Zero-energy scattering off a soft barrier

(a) In three dimensions H = −∇² + V (ħ²/2m = 1), with V = 6r for r < 1 and V = 0 beyond. The regular zero-energy solution with ℓ = 0 has the radial part 1 − a/r outside. Enclose a.
(b) The regular zero-energy solution with ℓ = 2 has the radial part r²(1 − a/r⁵) outside. The rest is as in (a).

Bounds are rounded outwards (lower ones down, upper ones up). Gaps and percentages come from the rounded numbers as printed.

(a) Write that part as f. Then f + Kf = 1, where K takes each rⁿ in Vf to (n + 3 − rⁿ⁺²)/((n + 2)(n + 3)). K is positive for the product (f, g) = ∫Vfg r²dr, and a = (1, (1 + K)⁻¹1). The Born terms are mₖ = (1, Kᵏ1).

m₀ = (1, 1) = 3/2. As K ≥ 0, a ≤ 3/2 = 1.5.

K1 = 2 − r³/2, so m₁ = (1, K1) = 3 − 3/7 = 18/7. Schwinger's a ≥ 2(1, g) − (g, (1 + K)g) with constant g gives a ≥ m₀²/(m₀ + m₁) = (3/2)²/(57/14) = 21/38 > 0.5526315.

m₂ = (K1, K1) = 6 − 12/7 + 3/20 = 621/140. The same step on m₀ − a = (1, K(1 + K)⁻¹1) gives a ≤ m₀ − m₁²/(m₁ + m₂) = 3/2 − (18/7)²/(981/140) = 849/1526 < 0.5563565.

K²1 = 7/2 − r³ + r⁶/14, so m₃ = (K1, K²1) = 21/2 − 45/14 + 27/70 − 3/182 = 3483/455. With g spanned by 1 and K1, the matrix of 1 + K is M = [[57/14, 981/140], [981/140, 4401/364]], and b = (m₀, m₁) gives a ≥ b·M⁻¹b = 21/38 + (−27/2660)²/(10719/345800) = 1545/2779 > 0.5559553.

m₄ = (K²1, K²1) = 147/8 − 6 + 9/10 − 6/91 + 3/1568 = 1346463/101920. Now the matrix of K + K² is M = [[981/140, 4401/364], [4401/364, 425331/20384]], and b = (m₁, m₂) gives a ≤ m₀ − b·M⁻¹b = 3/2 − [720/763 + (−243/198380)²/(109107/28884128)] < 0.5559593.

So 0.5559553 ≤ a ≤ 0.5559593, a gap of 0.00072% of a itself. Numerically (uncertified) a ≈ 0.55595914. On the same scale the lower bounds 0.5526315 and 0.5559553 miss it by 0.60% and 0.00069%, and the upper bounds 1.5000000, 0.5563565 and 0.5559593 by 170%, 0.071% and 0.000029%. The partial sums of the Born series Σ(−1)ᵏmₖ are 1.50, −1.07, 3.36, −4.29 and 8.92, and it diverges, since its terms have begun to grow.

(b) Write that part as r²f. Then f + Kf = 1, where K takes each rⁿ in Vf to ((n + 7)/5 − rⁿ⁺²)/((n + 2)(n + 7)). K is positive for the product (f, g) = (1/5)∫Vfg r⁶dr, and a = (1, (1 + K)⁻¹1).

m₀ = (1, 1) = 3/20. As K ≥ 0, a ≤ 3/20 = 0.15.

K1 = 2/5 − r³/4, so m₁ = (1, K1) = 3/50 − 3/110 = 9/275. Schwinger's a ≥ 2(1, g) − (g, (1 + K)g) with constant g gives a ≥ m₀²/(m₀ + m₁) = (3/20)²/(201/1100) = 33/268 > 0.1231343.

m₂ = (K1, K1) = 3/125 − 6/275 + 3/560 = 1161/154000. The same step on m₀ − a = (1, K(1 + K)⁻¹1) gives a ≤ m₀ − m₁²/(m₁ + m₂) = 3/20 − (9/275)²/(6201/154000) = 3741/30316 < 0.1234002.

K²1 = 11/100 − r³/10 + r⁶/44, so m₃ = (K1, K²1) = 33/5000 − 81/11000 + 9/3080 − 3/7480 = 5751/3272500. With g spanned by 1 and K1, the matrix of 1 + K is M = [[201/1100, 6201/154000], [6201/154000, 121689/13090000]], and b = (m₀, m₁) gives a ≥ b·M⁻¹b = 33/268 + (−27/82544)²/(83133/196454720) = 4179/33869 > 0.1233871.

So 0.1233871 ≤ a ≤ 0.1234002, a gap of 0.011% of a itself. Numerically (uncertified) a ≈ 0.12338727. On the same scale the lower bounds 0.1231343 and 0.1233871 miss it by 0.21% and 0.00014%, and the upper bounds 0.1500000 and 0.1234002 by 22% and 0.010%. The partial sums of the Born series Σ(−1)ᵏmₖ are 0.150, 0.117, 0.125 and 0.123.